Temple and Schur bounds for Cu₄ as a butterfly

All 4 sites are Cu²⁺ (s = 1/2). H = Σ J Sᵢ·Sⱼ over 5 bonds (model values, cm⁻¹):
J = 100 on 1–2
J = 40 on 2–4
J = 30 on 2–3
J = −20 on 1–4
J = −9 on 1–3
Bound E(S), the lowest energy of total spin S, and find the ground state's spin.

Bounds are rounded outwards (lower ones down, upper ones up), and the squared elements w and the terms of Schur's sum are rounded up. Errors and differences come from the printed numbers.

With S(…) summing spins, H is H₀ = −20 S₁·S₄ − 9 S(1,4)·S₃ + 40 S(1,3,4)·S₂ plus V = 60 S₁·S₂ − 10 S₂·S₃ + 9 S₃·S₄. If S(1,4) and S(1,3,4) have spins a and b, H₀ has Kambe's levels ε = −5.5 a(a+1) − 24.5 b(b+1) + 20 S(S+1) + 3.375. Piece by piece,
  60 S₁·S₂ ≥ −60×(1/2)×(1/2 + 1) = −45
  −10 S₂·S₃ ≥ −10×(1/2)×(1/2) = −2.5
  9 S₃·S₄ ≥ −9×(1/2)×(1/2 + 1) = −6.75
So V ≥ −45 − 2.5 − 6.75 = −54.25.

By Weyl, a sector's nth level is at least its nth ε − 54.25; ρ is this bound for n = 2. Its first Kambe state has ⟨H⟩ = η ≥ E, where each bond of V adds J × projection factors × the dot product of the groups it joins. V's squared elements w to other states follow from 6j symbols, and only nonzero ones are listed. Temple gives E ≥ η − Σw/(ρ − η) if η < ρ. The Schur complement gives E ≥ L if L < ρ and Σ w/(ε − 54.25 − L) ≤ η − L.

S = 1, 3 multiplets: (a, b) = (1, 3/2) at ε = −59.5, (1, 1/2) at 14, (0, 1/2) at 25.
  η = −59.5 + 60×(1/3)×(−5/4) − 10×(1/3)×(−5/4) + 9×(1/2)×(1/2) = −937/12, between −78.084 and −78.083, and ρ = −40.25.
  To (1, 1/2) at 14: w = (60 + 2×10)²×1/18 < 355.6
  To (0, 1/2) at 25: w = 60²×1/6 = 600
  Temple: E ≥ −78.084 − 955.6/37.833 ≥ −103.35.
  Schur: L = −93.98 works, as 355.6/53.73 + 600/64.73 ≤ 6.619 + 9.27 = 15.889 ≤ 15.896.

S = 0, 2 multiplets: (a, b) = (1, 1/2) at ε = −26, (0, 1/2) at −15.
  η = −26 + 60×(2/3)×(−3/4) − 10×(−1/3)×(−3/4) + 9×(1/2)×(−1) = −63, and ρ = −69.25.
  To (0, 1/2) at −15: w = (60 + 9)²×3/16 < 892.7
  Temple fails, as η ≥ ρ.
  Schur: L = −96.17 works, as 892.7/26.92 ≤ 33.162 ≤ 33.17. Weyl's −80.25 is better.

Diagonalization certifies −87.246 ≤ E(1) ≤ −87.245. Errors from that upper end, relative to η − E ≈ −78.083 + 87.245 = 9.162, with Schur and Ritz keeping the lowest Kambe states exactly:
  Weyl: ≥ −113.75 (289%)
  Temple: ≥ −103.35 (176%)
  1 state: ≥ −93.98 (74%), ≤ −78.083 (100%)
  2 states: ≥ −91.57 (47%), ≤ −81.57 (62%)
Second-order perturbation theory, −78.083 − 355.6/73.5 − 600/84.5 ≈ −90.02, is too low by 30% of η − E.

For other spins Weyl gives E(2) ≥ −33.75 from (1, 3/2). So S = 1 is lowest, by between −80.25 + 87.245 = 6.995 and −63 + 87.246 = 24.246 cm⁻¹.